Bounds on the charge gap of a C₁₂H₁₂ hydrocarbon with one pentagon in the Hubbard model

The molecule is C₁₂H₁₂, with the SMILES C=CC(=C)C=C1C(=C)C=CC1=C. Its 12 carbons, numbered in that order, have one π orbital each, and the 12 bonds are 1–2–3–4, 5–6–7–8, 9–10–11–12, 3–5, 6–11 and 7–9. The Hamiltonian is H = −Σ tᵢⱼhᵢⱼ + U Σ nᵢ↑nᵢ↓, where hᵢⱼ = Σσ (c†ᵢσ cⱼσ + h.c.) hops along a bond. The hopping tᵢⱼ is 0.9 on 2–3, 3–5, 6–7, 6–11, 7–9 and 10–11, and 1.1 on the other bonds, with U = 1.

E(N) is the lowest energy of this finite lattice model with N π electrons and any spin. We bound Δ = E(13) + E(11) − 2E(12), the model's ionization energy less its electron affinity.

Bounds are rounded outwards (lower ones down, upper ones up). Differences and percentages come from the printed numbers.

The Hückel levels are −2.2749, −1.8151, −1.2830, −1.1000, −0.7619, −0.4078, 0.4993, 0.5732, 0.9168, 1.7138, 1.8098 and 2.1299, so 12 free electrons close a shell below a gap of 0.9071. Atom by atom, the frontier orbitals are (0.14, 0.05, −0.15, −0.41, 0.38, 0.26, −0.17, −0.46, 0.22, 0.22, −0.17, −0.46) at −0.4078 and (0.25, −0.11, −0.25, 0.54, −0.41, 0.39, 0.14, −0.32, −0.08, −0.08, 0.14, −0.32) at 0.4993.

energy | N = 11 | N = 12 | N = 13 | second difference
free electrons | −14.8776 | −15.2854 | −14.7861 | 0.9071
least interaction energy | 0 | 0 | 1 | 1
best determinant found (upper bounds) | −12.384 | −12.285 | −11.298 | 0.888
Lanczos vector (upper bounds) | −12.600 | −12.543 | −11.519 | 0.967

The Lanczos vectors have spins 1/2, 0 and 1/2. To prove Δ > 0, lower bounds on E(11) and E(13) must add up to more than 2×(−12.543) = −25.086. For each N we minimize ⟨H⟩ over moments for which ⟨A†B⟩ is a positive semidefinite matrix and ⟨A†(Σnᵢ − N)⟩ = 0, averaging over the symmetry (7↔11, 8↔12, 9↔10), and verify the dual solution in interval arithmetic. For N = 11 and 13 every multiplet has a member with total Sᶻ = ½, so that is fixed too. Rung 0 draws A and B from 1, cᵢσ, nᵢ, nᵢ↑nᵢ↓, cᵢ↑cᵢ↓ and the spins Sᵢ, and each later rung adds a family, all together with adjoints, spin-rotated images and i ↔ j.

rung | added | most moments | seconds | E(11) ≥ | E(12) ≥ | E(13) ≥ | Δ ≥ | Δ ≤
0 | – | 564 | 0.9 | −14.878 | −15.283 | −13.787 | −3.579 | 6.447
1 | nᵢ↓cᵢ↑ on the 12 atoms | 810 | 1.4 | −12.790 | −12.673 | −11.785 | 0.511 | 1.227
2 | Sᶻᵢcⱼ↑ + S⁻ᵢcⱼ↓ on the 12 bonds | 1691 | 12 | −12.679 | −12.596 | −11.624 | 0.783 | 1.073
3 | Sᶻᵢcₖ↑ + S⁻ᵢcₖ↓ on the 16 pairs i, k two bonds apart | 3687 | 60 | −12.649 | −12.566 | −11.585 | 0.852 | 1.013

Rung 1 is the first to prove Δ > 0. By the last, 12 electrons are favoured over both 11 and 13 for every chemical potential between −12.543 + 12.649 = 0.106 and −11.585 + 12.543 = 0.958. The last brackets on the three energies are 0.049, 0.023 and 0.066 wide, which makes that on Δ 0.161 wide, or 17% of the trial states' |Δ|.

Rung 2 gives these bounds when it is told less about the sector.

rung 2 with | E(11) ≥ | E(12) ≥ | E(13) ≥ | Δ ≥ | Δ ≤
no condition on Sᶻ | −12.730 | −12.596 | −11.661 | 0.695 | 1.073
only ⟨Σnᵢ⟩ = N | −12.730 | −12.596 | −11.661 | 0.695 | 1.073

These are some of the last rung's uncertified moments, with the symmetry-averaged trial states' in brackets.

moment | N = 11 | N = 12 | N = 13
⟨n₁⟩ | 0.966 (0.975) | 1.000 (1.000) | 1.055 (1.063)
⟨n₂⟩ | 0.989 (0.994) | 1.000 (1.000) | 1.020 (1.020)
⟨n₃⟩ | 0.950 (0.955) | 1.000 (1.000) | 1.077 (1.092)
⟨n₄⟩ | 0.860 (0.863) | 0.997 (0.997) | 1.178 (1.219)
⟨n₅⟩ | 0.857 (0.849) | 0.988 (0.989) | 1.120 (1.147)
⟨n₆⟩ | 0.926 (0.925) | 1.009 (1.009) | 1.140 (1.171)
⟨n₇⟩ | 0.951 (0.951) | 1.006 (1.006) | 1.054 (1.042)
Σ⟨nᵢ↑nᵢ↓⟩ | 1.968 (2.051) | 2.446 (2.485) | 2.931 (3.040)

For other values of U rung 2 gives:

U | E(11) | E(12) | E(13) | Δ ≥ | trial Δ | Δ ≤
2 | [−10.997, −10.764] | [−10.467, −10.306] | [−8.978, −8.695] | 0.637 | 1.153 | 1.475
4 | [−8.738, −8.208] | [−7.498, −7.166] | [−4.748, −4.157] | 0.846 | 1.967 | 2.631
8 | [−6.514, −5.719] | [−4.492, −4.146] | [1.475, 2.312] | 3.253 | 4.885 | 5.577
16 | [−4.926, −4.059] | [−2.381, −2.169] | [11.072, 11.961] | 10.484 | 12.240 | 12.664